Is Seidl's plan optimal for three particles with a Gaussian repulsion?

On a continuous line, the unit cells from x = 0 to 12 have constant densities ρ = A 0.1, B 0.2, C 0.2, D 0.3, E 0.3, F 0.4, G 0.4, H 0.3, J 0.3, K 0.2, L 0.2, M 0.1. Pairs at distance d repel with w = exp(−d²/25). V is the least mean repulsion of any plan, a joint distribution of the 3 positions with density ρ.

Bounds on V are rounded outwards (lower ones down, upper ones up), and percentages come from the printed numbers. Numbers after “at least” are rounded down, and those after “within” up, as is the constant κ.

With ∫xρ = 18 and ∫x²ρ = 132.60, the mean d² of a pair is at most (132.60 − 324/3) = 24.6, which would need a fixed centre of mass. As w is falling and convex in d², V ≥ 1.121.

The running totals of ρ are 0.1, 0.3, 0.5, 0.8, 1.1, 1.5, 1.9, 2.2, 2.5, 2.7, 2.9, 3. Seidl's plan puts particles where they reach t, t + 1 and t + 2, for t uniform in (0, 1), moving linearly through
t | positions | repulsion, at the unrounded positions
0 | 0, 4.67, 7.33 | 1.287
0.1 | 1, 5, 7.67 | 1.449
0.2 | 1.5, 5.25, 8 | 1.493
0.3 | 2, 5.5, 8.33 | 1.539
0.5 | 3, 6, 9 | 1.632
0.7 | 3.67, 6.5, 10 | 1.539
0.8 | 4, 6.75, 10.5 | 1.493
0.9 | 4.33, 7, 11 | 1.449
1 | 4.67, 7.33, 12 | 1.287
Integrating over t gives V ≤ 1.504808. The plan would be optimal if w were convex in d, but w is concave below d ≈ 3.54. The tangent at d = 5.61 stays under w down to 0, and using it on that stretch makes w convex and gives V ≥ 1.363355. The two differ because neighbours come within 2.67.

A plan on cell centres becomes a continuous one, with the same distances, when all particles slide together across their cells. This one gives V ≤ 1.482:
probability | cells | d | repulsion, rounded
0.1 | AGH | 6, 7, 1 | 0.237 + 0.141 + 0.961 = 1.339
0.1 | BGJ | 5, 7, 2 | 0.368 + 0.141 + 0.852 = 1.361
0.1 | BHH | 6, 6, 0 | 0.237 + 0.237 + 1.000 = 1.474
0.2 | CGJ | 4, 6, 2 | 0.527 + 0.237 + 0.852 = 1.616
0.2 | DFK | 2, 6, 4 | 0.852 + 0.237 + 0.527 = 1.616
0.1 | DFL | 2, 7, 5 | 0.852 + 0.141 + 0.368 = 1.361
0.1 | EEL | 0, 6, 6 | 1.000 + 0.237 + 0.237 = 1.474
0.1 | EFM | 1, 7, 6 | 0.961 + 0.141 + 0.237 = 1.339

For a lower bound, take any plan and round each coordinate up or down at random, independently and without bias, to a mesh of spacing h. That adds a variance of h²/6 on average, so if w″ ≤ κ the repulsion rises by at most κh²/6 for each pair, or κh²/2 in all. Here w″ peaks at d² = 37.5, and κ = 0.0358 suffices. Whatever the plan, each cell's weight goes equally to its ends, giving node occupations m. So for any potential u on the nodes, the rounded plan costs at least the mesh bound, Σmu + min(repulsion − Σu), minimized over all their configurations. For h = 1, with an optimal u rounded:
x = 0, 1, 2, 3, 4, 5, 6, 7, 8, 9, 10, 11, 12: m = 0.05, 0.15, 0.2, 0.25, 0.3, 0.35, 0.4, 0.35, 0.3, 0.25, 0.2, 0.15, 0.05; u = 0, 0.196, 0.423, 0.689, 0.911, 1.047, 1.069, 1.047, 0.911, 0.689, 0.423, 0.196, 0
Rounded down, Σmu is 2.2796 and the minimum is −0.8162, with particles at 1, 7 and 7.

Finer meshes, with upper bounds from sliding plans across cells of side h (the best of which stands for V in gap/V), give
h | nodes | mesh bound | κh²/2, rounded up | V ≥ | V ≤ | gap/V | time
1 | 13 | 1.463 | 0.018 | 1.445 | 1.482 | 2.5% | 0.02 s
1/2 | 25 | 1.4698 | 0.0045 | 1.4653 | 1.4745 | 0.63% | 0.02 s
1/4 | 49 | 1.47138 | 0.00112 | 1.47026 | 1.47250 | 0.15% | 0.04 s
1/8 | 97 | 1.47177 | 0.00028 | 1.47149 | 1.47205 | 0.038% | 0.2 s
1/16 | 193 | 1.471874 | 0.000070 | 1.471804 | 1.471950 | 0.0099% | 0.7 s
1/32 | 385 | 1.471902 | 0.000018 | 1.471884 | 1.471921 | 0.0025% | 6 s

In the finest mesh plan, particles can coincide, and the centre of mass has variance 0.45, against 1.2 in Seidl's. A particle's mean distance to its nearest neighbour, by its cell, is (uncertified)
cell | A | B | C | D | E | F | G | H | J | K | L | M
Seidl's plan | 4.33 | 3.75 | 3.25 | 2.88 | 2.68 | 2.83 | 2.83 | 2.68 | 2.88 | 3.25 | 3.75 | 4.33
mesh plan | 5.27 | 5.52 | 3.92 | 2.30 | 0.55 | 1.96 | 1.96 | 0.55 | 2.30 | 3.92 | 5.52 | 5.27

The best of these bounds are 1.471884 ≤ V ≤ 1.471921, so Seidl's plan is too high by at least 2.2%. Changing the range in w = exp(−d²/s), and taking the better of the mesh h = 1/16 and the bounds from Seidl's plan:
s | V ≥ | V ≤ | Seidl's plan | which is
2.25 | 0.03648 | 0.03649 | 0.03649 | optimal, as the tangent at d = 1.69 leaves w unchanged at all its distances
9 | 0.66271 | 0.66288 | 0.66288 | within 0.026%, but not proved optimal
64 | 2.1547 | 2.1549 | 2.2144 | too high by at least 2.7%
225 | 2.7055 | 2.7056 | 2.7372 | too high by at least 1.1%